Density-matrix conditions for a 12-site piece of the triangular lattice in the Hubbard model

The sites, with one orbital each, lie on a triangular grid:

   1
 2   3   4   5       6
   7       8   9  10  11
            12

The 17 nearest-neighbour bonds are 1–2–3–4–5, 8–9–10–11, 1–3, 2–7, 3–7, 4–8, 5–8, 5–9, 6–10, 6–11, 8–12 and 9–12. The Hamiltonian is H = −t Σ hᵢⱼ + U Σ nᵢ↑nᵢ↓, where hᵢⱼ = Σσ (c†ᵢσ cⱼσ + h.c.) hops along a bond. Here t = 1 and U = 8, so energies are in units of t.

We bound E₀, the lowest energy of this finite lattice model with 12 electrons and any spin, by minimizing ⟨H⟩ under conditions that every two-electron density matrix obeys. The dual solutions are verified in interval arithmetic.

Bounds are rounded outwards (lower ones down, upper ones up, after a tiny safety margin that can shift even round values). Gaps, gains and their percentages come from the printed numbers.

The one-electron levels are −3.139, −2.612, −2.011, −0.717, 0, 0.223, 0.668, 1, 1.264, 1.445, 1.774 and 2.106, so 12 free electrons close a shell below a gap of 0.445. The best determinant found, which breaks spin symmetry with |n↑ − n↓| up to 0.97, gives E₀ ≤ −3.213 and a Lanczos vector of spin 0 over 853,776 determinants gives E₀ ≤ −4.323, a correlation energy of 1.110.

Averaged over spin rotations and the four permutations of the sites that preserve H, the one- and two-electron density matrices have 2967 distinct entries, which fix ⟨H⟩ and are tied by ⟨Σnᵢ⟩ = 12 and ⟨c†c(Σnᵢ − 12)⟩ = 0. Condition D asks for ⟨A†A⟩ ≥ 0 for every combination A of products cc, which gives blocks of 78 singlet and 66 triplet pairs. Alone, it lets all 66 electron pairs take the ground state of two electrons with the one-body terms divided by 11. That energy is at least −0.5265 for a singlet and −0.5229 for a triplet, so E₀ ≥ 66×(−0.5265) = −34.7490. This puts 8.76 electrons in one orbital.

Q does the same for c†c†, and G for c†c less a constant, with 144 charge and 144 spin operators. T1 and T2 ask for ⟨A†A + AA†⟩ ≥ 0 with A made of ccc or of c†cc, in which three-electron terms cancel. Here their terms lie on at most two sites or on one of the 23 connected triples. Symmetry splits the blocks further.

conditions | largest block | seconds | E₀ ≥ | gap/correlation energy
DQ | 57 | 7.8 | −9.156 | 435%
DG | 102 | 13 | −5.590 | 114%
DQG | 102 | 17 | −5.365 | 94%
DQG + T1 | 129 | 22 | −4.870 | 49%
DQG + T2 terms within a bond | 102 | 19 | −5.191 | 78%
DQG + T2 terms on any two sites | 286 | 27 | −4.767 | 40%
DQG + T1 + T2 | 397 | 56 | −4.561 | 21%

The optima found violate the missing conditions by these lowest eigenvalues, for A with a unit vector of coefficients over distinct products of spin orbitals.

optimum | Q (singlet, triplet) | G (charge, spin) | T1 (spin ½, 3/2) | T2 (spin ½, 3/2)
D | −4.9, −4.9 | −25, −44 | −4.2, −2.7 | −24, −24
DQ | imposed | −0.84, −1.1 | −0.17, −0.10 | −1.0, −1.1
DG | −0.13, −0.036 | imposed | −0.13, −0.053 | −0.15, −0.095
DQG | imposed | imposed | −0.11, −0.067 | −0.16, −0.10
DQG + T1 | imposed | imposed | imposed | −0.069, −0.062

A most violated T2 operator at the DQG optimum has 1%, 75% and 24% of its weight on one, two and three sites. Of the 0.804 that T1 and T2 gain together, T1 alone brings 62% and T2 within bonds 22%. Taking one block out of DQG lowers its unrounded bound by 0.554 for G's spin block, 0.216 for Q's singlets, 0.203 for D's singlets, 0.152 for G's charge block and 0.001 for Q's triplets, and by under 0.001 for D's triplets. Some of the uncertified optimal moments compare with the symmetry-averaged trial state's as follows.

moment | DQ | DQG | all five | trial state
⟨n₁⟩ | 1.004 | 0.997 | 0.988 | 0.987
⟨n₂⟩ | 0.993 | 1.000 | 1.006 | 1.008
⟨n₃⟩ | 0.996 | 1.001 | 1.010 | 1.013
⟨n₄⟩ | 1.007 | 1.006 | 1.003 | 0.997
⟨n₅⟩ | 1.002 | 1.000 | 0.996 | 0.990
⟨n₁↑n₁↓⟩ | 0.028 | 0.032 | 0.028 | 0.026
⟨n₂↑n₂↓⟩ | 0.027 | 0.038 | 0.042 | 0.040
⟨n₃↑n₃↓⟩ | 0.032 | 0.049 | 0.056 | 0.053
⟨n₄↑n₄↓⟩ | 0.038 | 0.054 | 0.053 | 0.045
⟨n₅↑n₅↓⟩ | 0.031 | 0.042 | 0.042 | 0.038
⟨h₁₂⟩ | 0.816 | 0.603 | 0.610 | 0.608
⟨h₁₃⟩ | 0.601 | 0.535 | 0.524 | 0.523
⟨h₂₃⟩ | 0.509 | 0.312 | 0.142 | 0.073
⟨h₃₄⟩ | 0.839 | 0.670 | 0.651 | 0.556
⟨h₄₅⟩ | 0.875 | 0.607 | 0.610 | 0.734
⟨S₁·S₂⟩ | −0.829 | −0.332 | −0.426 | −0.455
⟨S₁·S₃⟩ | −0.442 | −0.246 | −0.320 | −0.359
⟨S₂·S₃⟩ | −0.345 | 0.015 | 0.120 | 0.171
⟨S₃·S₄⟩ | −0.748 | −0.310 | −0.334 | −0.310
natural occupation 5 | 1.425 | 1.135 | 1.190 | 1.327
natural occupation 6 | 1.210 | 1.063 | 1.002 | 1.000
natural occupation 7 | 0.829 | 0.897 | 0.952 | 0.990
natural occupation 8 | 0.413 | 0.658 | 0.642 | 0.608

As U varies, the first three rungs give these lower bounds.

U | best determinant | trial spin | E₀ ≤ | DQ | DG | DQG | last gap/correlation energy
−4 | −30.867 | 0 | −32.480 | −264.001 | −33.311 | −32.978 | 31%
1 | −13.333 | 0 | −13.512 | −14.154 | −13.607 | −13.570 | 32%
2 | −10.206 | 0 | −10.946 | −12.726 | −11.432 | −11.248 | 41%
4 | −6.103 | 0 | −7.500 | −11.069 | −8.603 | −8.348 | 61%
8 | −3.213 | 0 | −4.323 | −9.156 | −5.590 | −5.365 | 94%
16 | −1.619 | 0 | −2.274 | −7.080 | −3.155 | −3.034 | 116%